Frustration among eleven commuting Pauli strings on five qubits

Each site has a spin ½ with Pauli matrices X, Y, Z, and a string is a product of these. Using the relations among its commuting terms, find the lowest eigenvalue E₀ of
  (a) H = Y₁Y₂ + 2X₄Y₅ − X₁Z₂Z₃ − 2Z₁X₂Z₃ − 2Y₁Y₃X₄ − 2Y₁Y₃Y₅ + Z₃Z₄Z₅ − 2Z₃Y₄X₅ − X₁X₂X₃X₄ + 2Y₁Y₂X₄Y₅ − Y₂X₃Y₄Z₅
  (b) H = −2Y₁Y₂ − 2Y₄X₅ + Z₁Z₂X₃ + X₁X₂X₃ − Y₂Z₃Y₄ − 2X₃X₄Z₅ − 2X₁Z₂Y₃Y₄ − 2Z₁X₂Y₃X₅ − 2X₁X₂Z₄Y₅ + 2Y₁Y₃Z₄Z₅ − Y₂Y₃X₄Y₅
  (c) H = Y₁Y₂ + 2Y₄Y₅ − 2X₁Z₂X₃ − 2Y₁Z₃Y₄ + Y₁Z₃Y₅ − Y₂Z₃Y₄ + Y₂Z₃Y₅ − X₃Z₄X₅ − 2X₃X₄Z₅ − X₁X₂Y₃Y₅ − 2Y₁Y₃X₄X₅
  (d) H = −2Y₁Y₂ − 2Y₄Y₅ − Z₁X₂X₃ − X₁Z₂X₃ − Y₁Z₃Y₅ − X₃X₄Z₅ + 2X₃Z₄X₅ − 2Z₁Z₂Y₃Y₅ − X₁Z₂X₄Z₅ − Y₂Y₃X₄X₅ + Y₂Y₃Z₄Z₅

(a) Give each string the sign that H favours: g₁ = −Y₁Y₂, g₂ = −X₄Y₅, g₃ = X₁Z₂Z₃, g₄ = Z₁X₂Z₃, g₅ = Y₁Y₃X₄, g₆ = Y₁Y₃Y₅, g₇ = −Z₃Z₄Z₅, g₈ = Z₃Y₄X₅, g₉ = X₁X₂X₃X₄, g₁₀ = −Y₁Y₂X₄Y₅, g₁₁ = Y₂X₃Y₄Z₅. With the projectors uₖ = (1 − gₖ)/2,
  H = −17 + 2u₁ + 4u₂ + 2u₃ + 4u₄ + 4u₅ + 4u₆ + 2u₇ + 4u₈ + 2u₉ + 4u₁₀ + 2u₁₁.

Where a product is −1, at least one factor is −1. Among the frustrated products are
  g₁g₂g₁₀ = (Y₁Y₂X₄Y₅)(−Y₁Y₂X₄Y₅) = −1, so u₁ + u₂ + u₁₀ ≥ 1
  g₂g₅g₆ = (−Y₁Y₃Y₅)(Y₁Y₃Y₅) = −1, so u₂ + u₅ + u₆ ≥ 1
  g₄g₅g₉ = (−X₁X₂X₃X₄)(X₁X₂X₃X₄) = −1, so u₄ + u₅ + u₉ ≥ 1
With weights 2, 2 and 2 they add up to 2u₁ + 4u₂ + 2u₄ + 4u₅ + 2u₆ + 2u₉ + 2u₁₀ ≥ 6. No coefficient exceeds H's, so E₀ ≥ −17 + 6 = −11.

The strings g₁, g₂, g₃, g₅ and g₇ are independent, so some state has g₁ = g₅ = −1, g₂ = g₃ = g₇ = 1. In it
  g₄ = −g₁g₃ = 1
  g₆ = −g₂g₅ = 1
  g₈ = g₂g₇ = 1
  g₉ = g₁g₃g₅ = 1
  g₁₀ = −g₁g₂ = 1
  g₁₁ = g₁g₅g₇ = 1
It pays for g₁ and g₅, and has energy −17 + 2 + 4 = −11. The bounds meet, so E₀ = −11.

(b) Let g₁ = Y₁Y₂, g₂ = Y₄X₅, g₃ = −Z₁Z₂X₃, g₄ = −X₁X₂X₃, g₅ = Y₂Z₃Y₄, g₆ = X₃X₄Z₅, g₇ = X₁Z₂Y₃Y₄, g₈ = Z₁X₂Y₃X₅, g₉ = X₁X₂Z₄Y₅, g₁₀ = −Y₁Y₃Z₄Z₅, g₁₁ = Y₂Y₃X₄Y₅. Then
  H = −18 + 4u₁ + 4u₂ + 2u₃ + 2u₄ + 2u₅ + 4u₆ + 4u₇ + 4u₈ + 4u₉ + 4u₁₀ + 2u₁₁.

Among the frustrated products are
  g₁g₃g₄ = (X₁X₂X₃)(−X₁X₂X₃) = −1, so u₁ + u₃ + u₄ ≥ 1
  g₇g₉g₁₁ = (−Y₂Y₃X₄Y₅)(Y₂Y₃X₄Y₅) = −1, so u₇ + u₉ + u₁₁ ≥ 1
  g₁g₅g₆g₁₀ = (Y₁Z₃Y₄)(X₃X₄Z₅)(−Y₁Y₃Z₄Z₅) = (Y₁Y₃Z₄Z₅)(−Y₁Y₃Z₄Z₅) = −1, so u₁ + u₅ + u₆ + u₁₀ ≥ 1
With weights 2, 2 and 2 they add up to 4u₁ + 2u₃ + 2u₄ + 2u₅ + 2u₆ + 2u₇ + 2u₉ + 2u₁₀ + 2u₁₁ ≥ 6, so E₀ ≥ −18 + 6 = −12.

The strings g₁, g₂, g₃, g₅ and g₆ are independent, so some state has g₁ = g₂ = g₆ = 1, g₃ = g₅ = −1. In it
  g₄ = −g₁g₃ = 1
  g₇ = g₁g₃g₅ = 1
  g₈ = g₂g₃g₅ = 1
  g₉ = −g₁g₂g₃g₆ = 1
  g₁₀ = −g₁g₅g₆ = 1
  g₁₁ = g₂g₅g₆ = −1
It pays for g₃, g₅ and g₁₁, and has energy −18 + 2 + 2 + 2 = −12. The bounds meet, so E₀ = −12.

(c) Let g₁ = −Y₁Y₂, g₂ = −Y₄Y₅, g₃ = X₁Z₂X₃, g₄ = Y₁Z₃Y₄, g₅ = −Y₁Z₃Y₅, g₆ = Y₂Z₃Y₄, g₇ = −Y₂Z₃Y₅, g₈ = X₃Z₄X₅, g₉ = X₃X₄Z₅, g₁₀ = X₁X₂Y₃Y₅, g₁₁ = Y₁Y₃X₄X₅. Then
  H = −16 + 2u₁ + 4u₂ + 4u₃ + 4u₄ + 2u₅ + 2u₆ + 2u₇ + 2u₈ + 4u₉ + 2u₁₀ + 4u₁₁.

Among the frustrated products are
  g₁g₅g₇ = (Y₂Z₃Y₅)(−Y₂Z₃Y₅) = −1, so u₁ + u₅ + u₇ ≥ 1
  g₂g₈g₉ = (−X₃X₄Z₅)(X₃X₄Z₅) = −1, so u₂ + u₈ + u₉ ≥ 1
With weights 2 and 2 they add up to 2u₁ + 2u₂ + 2u₅ + 2u₇ + 2u₈ + 2u₉ ≥ 4, so E₀ ≥ −16 + 4 = −12.

The strings g₁, g₂, g₃, g₄ and g₈ are independent, so some state has g₁ = g₈ = −1, g₂ = g₃ = g₄ = 1. In it
  g₅ = g₂g₄ = 1
  g₆ = −g₁g₄ = 1
  g₇ = −g₁g₂g₄ = 1
  g₉ = −g₂g₈ = 1
  g₁₀ = −g₁g₂g₃g₄ = 1
  g₁₁ = −g₄g₈ = 1
It pays for g₁ and g₈, and has energy −16 + 2 + 2 = −12. The bounds meet, so E₀ = −12.

(d) Let g₁ = Y₁Y₂, g₂ = Y₄Y₅, g₃ = Z₁X₂X₃, g₄ = X₁Z₂X₃, g₅ = Y₁Z₃Y₅, g₆ = X₃X₄Z₅, g₇ = −X₃Z₄X₅, g₈ = Z₁Z₂Y₃Y₅, g₉ = X₁Z₂X₄Z₅, g₁₀ = Y₂Y₃X₄X₅, g₁₁ = −Y₂Y₃Z₄Z₅. Then
  H = −15 + 4u₁ + 4u₂ + 2u₃ + 2u₄ + 2u₅ + 2u₆ + 4u₇ + 4u₈ + 2u₉ + 2u₁₀ + 2u₁₁.

Among the frustrated products are
  g₂g₆g₇ = (X₃Z₄X₅)(−X₃Z₄X₅) = −1, so u₂ + u₆ + u₇ ≥ 1
  g₃g₅g₉g₁₀ = (−X₁X₂Y₃Y₅)(X₁Z₂X₄Z₅)(Y₂Y₃X₄X₅) = (−Y₂Y₃X₄X₅)(Y₂Y₃X₄X₅) = −1, so u₃ + u₅ + u₉ + u₁₀ ≥ 1
With weights 2 and 2 they add up to 2u₂ + 2u₃ + 2u₅ + 2u₆ + 2u₇ + 2u₉ + 2u₁₀ ≥ 4, so E₀ ≥ −15 + 4 = −11.

The strings g₁, g₂, g₃, g₅ and g₆ are independent, so some state has g₁ = g₂ = g₃ = g₅ = 1, g₆ = −1. In it
  g₄ = g₁g₃ = 1
  g₇ = −g₂g₆ = 1
  g₈ = g₁g₃g₅ = 1
  g₉ = g₁g₃g₆ = −1
  g₁₀ = −g₁g₅g₆ = 1
  g₁₁ = −g₁g₂g₅g₆ = 1
It pays for g₆ and g₉, and has energy −15 + 2 + 2 = −11. The bounds meet, so E₀ = −11.